Free energy of the spin-½ XY antiferromagnet on the trilayer square lattice with two types of bond at T = 5

The infinite trilayer square lattice has sites A, B and C in each cell (x,y). With a bare letter meaning cell 0, the bonds of type 1 are the translates of A–A(1,0), A–A(0,1), A–B, B–C, C–C(1,0) and C–C(0,1); those of type 2 are the translates of B–B(1,0) and B–B(0,1). Each site has Pauli matrices X, Y, Z, and H is the sum of XᵢXⱼ + YᵢYⱼ over bonds of type 1 and (1/2) XᵢXⱼ + (1/2) YᵢYⱼ over bonds of type 2. Bound f = −T ln tr e^(−H/T) per site.

Bounds are rounded outwards (lower ones down, upper ones up). Gaps and their scale Δ come from the printed numbers, and Δ is rounded up.

Cover the lattice with copies of a tile of N sites. The product of their Gibbs states gives Nf ≤ −T ln tr e^(−H_tile/T) + ⟨cut bonds⟩ (Gibbs–Bogoliubov). For a lower bound, put bonds related by H's symmetries in one class, and divide each coupling in the tile by the share of its class that the tiles keep. H is then the mean of that tiling's symmetric images, and as f is concave in H, Nf is at least the scaled tile's free energy.

The tile 1 = A, 2 = B, 3 = C has these levels, with Sᶻ = ΣZᵢ/2.
Sᶻ = ±1/2: on ↑↑↓, ↑↓↑, ↓↑↑, [0, 2, 0; 2, 0, 2; 0, 2, 0] gives −2√2, 0, 2√2
Sᶻ = ±3/2: 0
The trace is 2e^(0.56569) + 4 + 2e^(−0.5657) ≈ 8.6572, and the cut bonds average zero, so f ≤ −3.5973. It lacks a class of bond, and so gives no lower bound.

The tile 1 = A(0,−1), 2 = B(0,−1), 3 = C(0,−1), 4 = A, 5 = B, 6 = C, repeated by (1,0) and (0,2), has these levels.
Sᶻ = 0: −8.492, (−3 − √33)/2, −4.019, (−1 − √41)/2, −3, (1 − √41)/2, −2.594, −2, (3 − √33)/2, −0.068, 0.068, (−3 + √33)/2, 2, 2.594, (−1 + √41)/2, 3, (1 + √41)/2, 4.019, (3 + √33)/2, 8.492
Sᶻ = ±1: the characteristic polynomial has the factor E⁴ − 65E² + 592, and the levels are −7.352, −√17, −3.310, −3 (×2), 0 (×5), 3 (×2), 3.310, √17, 7.352
Sᶻ = ±2: on ↑↑↑↑↑↓, ↑↑↑↑↓↑, ↑↑↑↓↑↑, ↑↑↓↑↑↑, ↑↓↑↑↑↑, ↓↑↑↑↑↑, [0, 2, 0, 2, 0, 0; 2, 0, 2, 0, 1, 0; 0, 2, 0, 0, 0, 2; 2, 0, 0, 0, 2, 0; 0, 1, 0, 2, 0, 2; 0, 0, 2, 0, 2, 0] gives (−3 − √33)/2, −2, (3 − √33)/2, (−3 + √33)/2, 2, (3 + √33)/2
Sᶻ = ±3: 0
With them unrounded, the trace is e^(1.70) + 2e^(1.47) + 3e^(0.87) + 2e^(0.82) + e^(0.80) + … ≈ 82.00, so f ≤ −3.6722. Scaling 1–4, 2–5, 3–6 by 4 makes the trace e^(4.26) + 2e^(3.52) + 2e^(2.47) + e^(12/5) + 2e^(2.28) + … ≈ 279.75, so f ≥ −4.6950.

These are the bounds from the tiles found to keep the most squared coupling, with times that leave out that search.
N | bonds kept | f ≥ | f ≤ | time
3 | 2 of 8 | – | −3.5973 | 0.01 s
6 | 7 of 16 | −4.6950 | −3.6722 | 0.02 s
9 | 12 of 24 | −4.4166 | −3.6966 | 0.08 s
12 | 20 of 32 | −4.1939 | −3.7482 | 3 s

Now order the sites by y, then x, then letter. Give each a shield, a few earlier sites, and let h be its bonds to earlier sites. By strong subadditivity, f is at least the mean over sites of ⟨h⟩ − T[S(site and shield) − S(shield)]. Each term alone is at least −T ln λmax(R), where R is e^(−h/T) traced over the site.
A has the earlier neighbours A(−1,0), A(0,−1), and R has eigenvalues 2.000, 2.164 (×2), 2.329. Its shield then grows by A(1,−1), B(−1,0), B(0,−1).
B has the earlier neighbours A, B(−1,0), B(0,−1), and R has eigenvalues 2.025 (×2), 2.081 (×2), 2.122 (×2), 2.261 (×2). Its shield then grows by C(−1,0), C(0,−1).
C has the earlier neighbours B, C(−1,0), C(0,−1), and R has eigenvalues 2.081 (×4), 2.250 (×2), 2.587 (×2). Its shield then grows by C(1,−1), C(2,−1).
So −(5/3) ln(2.329 × 2.261 × 2.587) gives f ≥ −4.36. The Markov entropy decomposition instead minimizes that mean over density matrices that agree wherever their images under H's symmetries overlap, with shields grown to k sites. Its gap to the best tiling's f ≤ −3.7482 is given relative to Δ = 0.485, the most that the best lower bound lets f lie below −T ln 2.
k | unknown averages | f ≥ | gap/Δ | time
2 | 28 | −4.1729 | 88% | 0.3 s
3 | 39 | −4.0712 | 67% | 0.3 s
4 | 153 | −3.9716 | 46% | 0.9 s
5 | 575 | −3.9504 | 42% | 3 s

These are some uncertified averages in the density matrices that attain those bounds, with a dash where none of them holds the sites.
average | k = 2 | k = 3 | k = 5
⟨XX⟩ on A, A(1,0) | −0.298 | −0.265 | −0.228
⟨XX⟩ on A, B | −0.291 | −0.285 | −0.231
⟨XX⟩ on B, B(1,0) | −0.265 | −0.234 | −0.175
⟨XX⟩ on A, A(1,−1) | 0.573 | 0.242 | 0.134
⟨XX⟩ on A(−1,0), A(1,−1) | – | −0.562 | −0.144
⟨XX⟩ on A, B(−1,0) | 0.557 | 0.464 | 0.147
⟨XX⟩ on B(−1,0), B(0,−1) | 0.583 | 0.582 | 0.554

With translations as the only lattice symmetry, k = 4 gives −4.0256. For comparison, the high-temperature series −T ln 2 − (13/6)T⁻¹ + (11/48)T⁻³ is no bound. It is set beside the bounds on f here.
T | k = 4 ≥ | tiles ≤ | series
20 | −13.977 | −13.933 | −13.971
10 | −7.165 | −7.073 | −7.148
5 | −3.972 | −3.748 | −3.897
5/2 | −2.835 | −2.291 | −2.585
5/4 | −2.699 | −1.865 | −2.482